C₂¹¹⁺ at a bond length of 2, lowest δg state: bounding the mean square distance from the axis from both sides by a moment bootstrap

An electron moves around two fixed nuclei on the z axis: A, of charge 6, at z = −1, and B, of charge 6, at z = 1. Its distances are a from A and b from B. E is the lowest level with angular momentum 2 about the z axis. In atomic units, without the constant Coulomb energy between A and B,
  H = −∇²/2 + V, with V = −6/a − 6/b.
Take it as known from a trial state that E ≤ −4.91362. The trial state's other means are not bounds, however. The task is to bound the mean square distance from the axis in the exact state, without a basis set.

Use the prolate spheroidal coordinates λ = (a + b)/2 and μ = (a − b)/2, and let p = λ² − μ², so that λ ≥ 1, −1 ≤ μ ≤ 1 and V = −12λ/p. The lowest state is unique and has no nodes beyond those that its symmetry forces, so it is χ times a function of λ and μ that is even in μ, where χ = (x + iy)². As ∇²χ = 0, ∇²(χf) = χΔf, where Δf = ∇²f + 2∇χ·∇f/χ. Then
  |∇λ|² = (λ² − 1)/p, |∇μ|² = (1 − μ²)/p, ∇λ·∇μ = 0, Δλ = 6λ/p, Δμ = −6μ/p.
The quantity to bound is the mean of O = −1 + λ² + μ² − λ²μ². In the trial state, which comes from a large variational calculation, this mean is about 1.92 (computed).

Let ψ be the lowest state, ⟨X⟩ the mean of X with weight |ψ|², and g = ∇ ln(ψ/χ). For any function f, ⟨f(H − E)⟩ = 0, which after integrating by parts reads
  ⟨f|g|²/2 + f(V − E) − Δf/4⟩ = 0.
For any vector field Y, integrating by parts gives
  ⟨Y·g + div Y/2⟩ = 0,
where div includes the weight |χ|², so that div(h∇v) = ∇h·∇v + hΔv. Here Y and ∇f must stay bounded near the charges, have no jumps, and grow at most like a power, so that no boundary term is left. The bootstrap keeps a few of these identities, forgets that they come from a wave function, and allows any probability distribution of the configuration and of g that satisfies them. The bound is the most extreme mean of any allowed distribution. An identity that this distribution already satisfies can't improve it alone. One that it violates may not either, if other distributions tie with it. To prove a bound, add the identities with multipliers, so that f and Y become sums. Completing the square in g gives
  ⟨f(V − E) − Δf/4 + div Y/2 − |Y|²/(2f)⟩ ≤ 0, provided that f ≥ 0.
As f ≥ 0, this stays true with E raised to −4.91362. Call the function in these brackets U. Then if O + U ≥ C everywhere, ⟨O⟩ ≥ C, and if O − U ≤ C everywhere, ⟨O⟩ ≤ C. “Proved” means that this was verified rigorously for all configurations by Bernstein subdivision. Proved bounds are rounded outwards. Limits are for ε → 0⁺, and a vanishing probability can still add to a mean that is large there. The distributions are rounded, so they meet even the kept identities only to within about 3% of their terms.

Each round scans a list of 26 simple identities for single additions, taking each f with its matching Y. It also looks for groups, by adding all the identities up to some degree and, if they gain, dropping the least useful in turn. It sets aside additions that gain too little, are numerically doubtful, or would bring more than 6 new identities or 14 in all. Of the rest it keeps the one with the largest estimate of ln(old gap/new gap)/(n + 1), even if another has a better bound. Here n is the number of identities added, and the gap is to the trial state's mean of O. Any other additions shown are picked afterwards, and only if their bounds are worse and don't nearly tie. The tests on the distributions also come afterwards, and play no part in the choice.

First the lower bound. Start with (1) and (2):
  (1) f = 1: ⟨|g|²⟩/2 − 12⟨λ/p⟩ − E = 0.
  (2) Y = ∇λ: ⟨∇λ·g⟩ + 3⟨λ/p⟩ = 0.
These alone give nothing beyond the range of O itself (computed).

Round 1. Some of the candidate identities:
  (3) f = λ²: ⟨λ²|g|²⟩/2 + ⟨1/p⟩/2 − 7⟨λ²/p⟩/2 − 12⟨λ³/p⟩ − E⟨λ²⟩ = 0.
  (4) Y = λ²∇λ: ⟨λ²∇λ·g⟩ + 4⟨λ³/p⟩ − ⟨λ/p⟩ = 0.
  (5) Y = λμ∇μ: ⟨λμ∇μ·g⟩ + ⟨λ/p⟩/2 − 7⟨λμ²/p⟩/2 = 0.
  (6) f = μ²: ⟨μ²|g|²⟩/2 − ⟨1/p⟩/2 + 7⟨μ²/p⟩/2 − 12⟨λμ²/p⟩ − E⟨μ²⟩ = 0.
  (7) Y = μ²∇λ: ⟨μ²∇λ·g⟩ + 3⟨λμ²/p⟩ = 0.
  (8) f = λ: ⟨λ|g|²⟩/2 − 3⟨λ/p⟩/2 − 12⟨λ²/p⟩ − E⟨λ⟩ = 0.
  (9) Y = λ∇λ: ⟨λ∇λ·g⟩ + 7⟨λ²/p⟩/2 − ⟨1/p⟩/2 = 0.
  (10) Y = μ∇μ: ⟨μ∇μ·g⟩ + ⟨1/p⟩/2 − 7⟨μ²/p⟩/2 = 0.
Adding identities to those kept so far would give (computed):
  (3) and (4): no gain (meaning under about 1% of what is left to gain)
  (5): ⟨O⟩ ≥ 1.05
  (6) and (7): no gain
  (8) and (9): no gain
  (10): ⟨O⟩ ≥ 0.90
Keep (5). With f = 3 and Y = 9∇λ − 4λμ∇μ, ⟨O⟩ ≥ 1.03 is proved.
The allowed distribution with the smallest ⟨O⟩ is about this one (computed), which no wave function has:
  probability 0.958 at λ = 1.57, μ = 0.5 (1.1 from B), with g = −3∇λ + 1.05∇μ
  probability 0.042 at λ = 1000, μ = 1 (on the axis, 1000 from B), with g = −3∇λ + 1330∇μ

Round 2. Some of the candidate identities, tested on this distribution with E = −4.91362:
  (6) as above.
    Here the left side is 0.95 − 0.22 + 0.38 − 2.04 + 1.38 ≈ 0.45.
  (7) as above.
    Here the left side is −0.601 + 0.509 ≈ −0.092.
  (10) as above.
    Here the left side is 0.170 + 0.216 − 0.378 ≈ 0.008.
  (8) as above.
    Here the left side is 194 − 1 − 13 + 214 ≈ 394.
  (3) as above.
    Here the left side is 189000 + 0.2 − 4 − 500 + 206000 ≈ 394000.
  (4) as above.
    Here the left side is −126000 + 200 − 0.7 ≈ −126000.
  (9) as above.
    Here the left side is −129 + 4 − 0.2 ≈ −125.
Adding identities to those kept so far would give (computed):
  (6) and (7): ⟨O⟩ ≥ 1.22
  (3), (6), (7), (8) and (10): ⟨O⟩ ≥ 1.73
  (10): no gain
  (3) and (4): ⟨O⟩ ≥ 1.07
  (8) and (9): ⟨O⟩ ≥ 1.07
Keep (3), (6), (7), (8) and (10). Leaving one of them out would give, for example (computed):
  (6), (7), (8) and (10) alone: ⟨O⟩ ≥ 1.22
  (3), (6), (8) and (10) alone: ⟨O⟩ ≥ 1.66
With f = 24.514 − 3.4λ + 0.5λ² + 4.5μ² and Y = (57.2 + 9μ²)∇λ + (3.14λμ − 36μ)∇μ, ⟨O⟩ ≥ 1.726 is proved.
The allowed distribution with the smallest ⟨O⟩ is about this one (computed), which no wave function has:
  probability 0.511 at λ = 1.97, μ = 0.12 (1.9 from B), with g = −2.89∇λ + 0.18∇μ
  probability 0.42 at λ = 1.39, μ = 0.48 (0.91 from B), with g = −2.72∇λ + 0.7∇μ
  probability 0.065 at λ = 2.86, μ = 1 (on the axis, 1.9 from B), with g = −2.83∇λ + 1.16∇μ
  probability 0.004 at λ = 1.2, μ = 1 (on the axis, 0.20 from B), with g = −2.58∇λ + 1.26∇μ

Round 3. Some of the candidate identities, tested on this distribution with E = −4.91362:
  (9) as above.
    Here the left side is −3.58 + 3.77 − 0.20 ≈ −0.01.
  (11) Y = λ²μ∇μ: ⟨λ²μ∇μ·g⟩ + ⟨λ²/p⟩/2 − 7⟨λ²μ²/p⟩/2 = 0.
    Here the left side is 0.134 + 0.538 − 0.715 ≈ −0.043.
  (4) as above.
    Here the left side is −7.00 + 7.60 − 0.64 ≈ −0.04.
  (12) Y = λ²μ²∇λ: ⟨λ²μ²∇λ·g⟩ + 4⟨λ³μ²/p⟩ − ⟨λμ²/p⟩ = 0.
    Here the left side is −1.86 + 1.58 − 0.12 ≈ −0.40.
Adding identities to those kept so far would give (computed):
  (9): no gain
  (11): ⟨O⟩ ≥ 1.802
  (4): ⟨O⟩ ≥ 1.744
  (12): ⟨O⟩ ≥ 1.810
Keep (12). With f = 13.725 − 1.86λ + 0.2λ² + 2.8μ² and Y = (32.17 + 6μ² − 0.3λ²μ²)∇λ + (1.5λμ − 20μ)∇μ, ⟨O⟩ ≥ 1.806 is proved.
The allowed distribution with the smallest ⟨O⟩ is about this one (computed), which no wave function has:
  probability 0.581 at λ = 1.44, μ = 0.38 (1.1 from B), with g = −2.78∇λ + 0.57∇μ
  probability 0.39 at λ = 2.24, μ = 0.43 (1.8 from B), with g = −2.98∇λ + 0.65∇μ
  probability 0.024 at λ = 1.48, μ = 1 (on the axis, 0.48 from B), with g = −2.64∇λ + 1.25∇μ
  probability 0.005 at λ = 2.4, μ = 1 (on the axis, 1.4 from B), with g = −2.76∇λ + 1.24∇μ

Round 4. Some of the candidate identities, tested on this distribution with E = −4.91362:
  (9) as above.
    Here the left side is −3.59 + 3.78 − 0.20 ≈ −0.01.
  (13) f = λμ²: ⟨λμ²|g|²⟩/2 − ⟨λ/p⟩/2 + 2⟨λμ²/p⟩ − 12⟨λ²μ²/p⟩ − E⟨λμ²⟩ = 0.
    Here the left side is 1.04 − 0.32 + 0.26 − 2.58 + 1.62 ≈ 0.02.
  (14) Y = λμ²∇λ: ⟨λμ²∇λ·g⟩ + 7⟨λ²μ²/p⟩/2 − ⟨μ²/p⟩/2 = 0.
    Here the left side is −0.714 + 0.753 − 0.040 ≈ −0.001.
  (15) Y = μ⁵∇μ: ⟨μ⁵∇μ·g⟩ + 5⟨μ⁴/p⟩/2 − 11⟨μ⁶/p⟩/2 = 0.
    Here the left side is 0.002 + 0.076 − 0.124 ≈ −0.046.
Adding identities to those kept so far would give (computed):
  (9): ⟨O⟩ ≥ 1.822
  (13) and (14): ⟨O⟩ ≥ 1.812
  (15): ⟨O⟩ ≥ 1.830
Keep (15). With f = 13.86 − 1.86λ + 0.2λ² + 3.2μ² and Y = (32.53 + 7μ² − 0.25λ²μ²)∇λ + (−19.5μ + 1.3λμ − 0.6μ⁵)∇μ, ⟨O⟩ ≥ 1.828 is proved.

Now the upper bound. Start with (1) and (2).
No bound is found with these alone, so the search first adds (16) and (17):
  (16) f = λ³: ⟨λ³|g|²⟩/2 + 3⟨λ/p⟩/2 − 6⟨λ³/p⟩ − 12⟨λ⁴/p⟩ − E⟨λ³⟩ = 0.
  (17) Y = λ³∇λ: ⟨λ³∇λ·g⟩ + 9⟨λ⁴/p⟩/2 − 3⟨λ²/p⟩/2 = 0.
With f = 0.21λ³ − 0.21 and Y = (0.5λ³ − 0.1)∇λ, ⟨O⟩ ≤ 2.94 is proved.

Round 1. Adding identities to those kept so far would give (computed):
  (9): ⟨O⟩ ≤ 2.84
  (10): ⟨O⟩ ≤ 2.06
Keep (10). With f = 1.07 + 0.422λ³ and Y = (2.8 + 1.3λ³)∇λ − 3.5μ∇μ, ⟨O⟩ ≤ 2.069 is proved.
The allowed distribution with the largest ⟨O⟩ is about this one (computed), which no wave function has:
  probability 0.544 at λ = 1.41, μ = 0.48 (0.93 from B), with g = −2.86∇λ + 0.75∇μ
  probability 0.43 at λ = 2.2, μ = 0 (in the midplane), with g = −2.99∇λ
  probability 0.026 at λ = 1.83, μ = 1 (on the axis, 0.83 from B), with g = −2.94∇λ + 0.957∇μ

Round 2. Some of the candidate identities, tested on this distribution with E = −4.91362:
  (18) f = λ²μ²: ⟨λ²μ²|g|²⟩/2 − ⟨λ²/p⟩/2 + ⟨μ²/p⟩/2 − 12⟨λ³μ²/p⟩ − E⟨λ²μ²⟩ = 0.
    Here the left side is 0.98 − 0.54 + 0.04 − 3.21 + 1.65 ≈ −1.08.
  (12) as above.
    Here the left side is −0.66 + 1.07 − 0.12 ≈ 0.29.
  (9) as above.
    Here the left side is −3.62 + 3.79 − 0.20 ≈ −0.03.
  (8) as above.
    Here the left side is 5.4 − 1.0 − 13.0 + 8.7 ≈ 0.1.
  (4) as above.
    Here the left side is −6.93 + 7.53 − 0.65 ≈ −0.05.
Adding identities to those kept so far would give (computed):
  (12) and (18): ⟨O⟩ ≤ 1.991
  (9): ⟨O⟩ ≤ 2.058
  (8) and (9): ⟨O⟩ ≤ 2.058
  (4): ⟨O⟩ ≤ 2.058
Keep (12) and (18). Leaving one of them out would give, for example (computed):
  (12) alone: ⟨O⟩ ≤ 2.013
  (18) alone: ⟨O⟩ ≤ 1.999
With f = 1.573 + 0.327λ³ − 0.14λ²μ² and Y = (4 + 0.98λ³ − 0.17λ²μ²)∇λ − 3.6μ∇μ, ⟨O⟩ ≤ 1.994 is proved.
The allowed distribution with the largest ⟨O⟩ is about this one (computed), which no wave function has:
  probability 0.436 at λ = 1.35, μ = 0.48 (0.87 from B), with g = −2.73∇λ + 0.75∇μ
  probability 0.3 at λ = 2.03, μ = 0.43 (1.6 from B), with g = −2.87∇λ + 0.37∇μ
  probability 0.24 at λ = 2.22, μ = 0 (in the midplane), with g = −2.86∇λ
  probability 0.024 at λ = 2.5, μ = 1 (on the axis, 1.5 from B), with g = −3.14∇λ + 0.62∇μ

Round 3. Some of the candidate identities, tested on this distribution with E = −4.91362:
  (19) Y = μ³∇μ: ⟨μ³∇μ·g⟩ + 3⟨μ²/p⟩/2 − 9⟨μ⁴/p⟩/2 = 0.
    Here the left side is 0.019 + 0.123 − 0.098 ≈ 0.044.
  (5) as above.
    Here the left side is 0.122 + 0.322 − 0.438 ≈ 0.006.
  (9) as above.
    Here the left side is −3.62 + 3.79 − 0.20 ≈ −0.03.
  (6) as above.
    Here the left side is 0.51 − 0.20 + 0.29 − 1.50 + 0.88 ≈ −0.02.
  (7) as above.
    Here the left side is −0.343 + 0.376 ≈ 0.033.
Adding identities to those kept so far would give (computed):
  (19): ⟨O⟩ ≤ 1.954
  (5): no gain
  (9): ⟨O⟩ ≤ 1.973
  (6) and (7): ⟨O⟩ ≤ 1.957
  (7): ⟨O⟩ ≤ 1.986
Keep (19). With f = 2.034 + 0.2916λ³ − 0.337λ²μ² and Y = (5.16 + 0.87λ³ − 0.8λ²μ²)∇λ + (1.2μ³ − 4.5μ)∇μ, ⟨O⟩ ≤ 1.955 is proved.
The allowed distribution with the largest ⟨O⟩ is about this one (computed), which no wave function has:
  probability 0.568 at λ = 1.44, μ = 0.39 (1.1 from B), with g = −2.68∇λ + 0.6∇μ
  probability 0.39 at λ = 2.31, μ = 0.39 (1.9 from B), with g = −2.85∇λ + 0.31∇μ
  probability 0.042 at λ = 1.8, μ = 1 (on the axis, 0.80 from B), with g = −2.89∇λ + 1.25∇μ

Round 4. Some of the candidate identities, tested on this distribution with E = −4.91362:
  (8) as above.
    Here the left side is 5.1 − 0.9 − 12.9 + 8.8 ≈ 0.1.
  (9) as above.
    Here the left side is −3.59 + 3.76 − 0.19 ≈ −0.02.
  (15) as above.
    Here the left side is 0.002 + 0.068 − 0.110 ≈ −0.040.
Adding identities to those kept so far would give (computed):
  (8) and (9): ⟨O⟩ ≤ 1.951
  (15): ⟨O⟩ ≤ 1.947
  (9): ⟨O⟩ ≤ 1.951
Keep (15). With f = 2.3303 + 0.278λ³ − 0.346λ²μ² and Y = (5.94 + 0.826λ³ − 0.8λ²μ²)∇λ + (−4.9μ + 1.5μ³ − 0.2μ⁵)∇μ, ⟨O⟩ ≤ 1.949 is proved.

Together, 1.828 ≤ ⟨O⟩ ≤ 1.949.